A donor in a parabolic dot and a tilted magnetic field

The dot has frequency 1 along an axis at sin²θ = 0.36 to z, and 4 across it, and B = 0.5 lies along z. In effective atomic units and without spin, H = ½(p + A)² + 5.3x² + 8y² + 3.2z² − 7.2xz − 1/r, with A = (−0.25y, 0.25x, 0). Enclose E, the lowest level with odd parity under inversion, in the 3D continuum.

Bounds, including intermediate ones, are rounded outwards (lower ones down, upper ones up). Gaps and percentages come from the printed numbers.

Expanded, H = H₀ − 1/r with H₀ = ½p² + 5.33125x² + 8.03125y² + 3.2z² − 7.2xz + 0.25L_z. Its normal modes have Ω⁶ − 33.25Ω⁴ + 289.6Ω² − 256 = 0, or Ω = 0.99701, 3.8109 and 4.2110, with one quantum of 0.99701 for the odd parity. So its spectrum in the sector starts at E₀ ≈ 5.506.

By the diamagnetic inequality, 0.185(p + A)² − 1/r ≥ −0.5/0.37. The rest of H is at least 4.3687, so E ≥ 3.0173. Giving 0.1p² to the attraction puts its level n = 2 at −0.125/0.2. Then H₀ − 0.1p² has Ω⁶ − 26.625Ω⁴ + 185.206Ω² − 130.1256 = 0, or Ω = 0.88857, 3.3886 and 3.7885, with one quantum of 0.88857 for the odd parity, so it's at least 4.9214. Together, E ≥ 4.2964. From above, the trial function r e^(−λr) with nℓ, m = 2p, 0 has ⟨H⟩ = 0.5λ² − 0.5λ + 34.44375/λ², and λ = 3 gives E ≤ 6.8271.

To prove E ≥ ε, show that H − ε has no negative eigenvalue. For a share t of the kinetic energy, write H − ε = [t(p² + λ²)/2 − 1/r] + W. The bracket is diagonal in the Sturmians, which are Coulomb functions with the common exponent λ and ⟨1/r⟩ = 1. Its entries are tλn − 1, with n = radial nodes + ℓ + 1, so only the first few are negative. If W ≥ 0, then W ≥ WP(PWP)⁻¹PW for any projector P (Aronszajn), and with P on a few Sturmians that leaves a finite matrix.

Now P takes all Sturmians with n ≤ N. The upper bound is Rayleigh–Ritz's in the same shells, with its own λ, and both are checked in interval arithmetic.
N | functions | λ | t | lower | upper | gap/binding | seconds, given λ
2 | 3 | 3.5 | 0.12 | 4.42 | 5.9 | 1.5 | 0.01
3 | 6 | 4.5 | 0.082 | 4.43 | 5.47 | 1.0 | 0.01
4 | 16 | 4 | 0.0945 | 4.478 | 4.85 | 0.37 | 0.03
6 | 47 | 4 | 0.0923 | 4.5061 | 4.566 | 0.060 | 0.04
8 | 104 | 5 | 0.065 | 4.5106 | 4.524 | 0.013 | 0.06
11 | 250 | 6 | 0.04777 | 4.51237 | 4.5139 | 0.0015 | 0.6
14 | 511 | 6 | 0.04777 | 4.512585 | 4.512660 | 7.5e-5 | 5
With E₀ ≈ 5.5064991, the binding energy obeys 0.993839 ≤ E₀ − E ≤ 0.993915, and relative gaps use its lower end. The earlier lower bounds fall short of the best upper one by 150% (diamagnetic inequality) and 22% (shared kinetic energy).

Keeping only the lowest angular momenta, at N = 11 and the same λ, with t searched afresh:
max ℓ | its weight in ψ at N = 14 (uncertified) | lower | upper
1 | 0.8241 | 4.434 | 5.36
3 | 0.1516 | 4.501 | 4.69
5 | 0.0211 | 4.5109 | 4.548
7 | 0.0027 | 4.51227 | 4.5188

The best Ritz function's moments (uncertified), with the first trial's in brackets, are ⟨1/r⟩ ≈ 1.06 (1.50), ⟨x²⟩ ≈ 0.497 (0.167), ⟨y²⟩ ≈ 0.121 (0.167), ⟨z²⟩ ≈ 0.788 (0.500), ⟨xz⟩ ≈ 0.501 (0) and ⟨L_z⟩ ≈ −0.115 (0).

Varying a factor on the confining frequencies:
factor | E₀ | binding at least | at most
0.3 | 1.672 | 0.58355 | 0.58385
0.7 | 3.859 | 0.84267 | 0.84345
1 | 5.506 | 0.99383 | 0.99392
1.4 | 7.705 | 1.1618 | 1.1639

The sector's lowest level of H + gz² is concave in g, and its slope is the mean ⟨z²⟩. So the chords between lower bounds at ±g and E ≤ 4.512660 enclose that mean.
g | lower at g | lower at −g | mean ≥ | ≤
0.1 | 4.589245 | 4.430490 | 0.765 | 0.822
0.01 | 4.520436 | 4.504700 | 0.777 | 0.796
0.002 | 4.514176 | 4.510995 | 0.758 | 0.833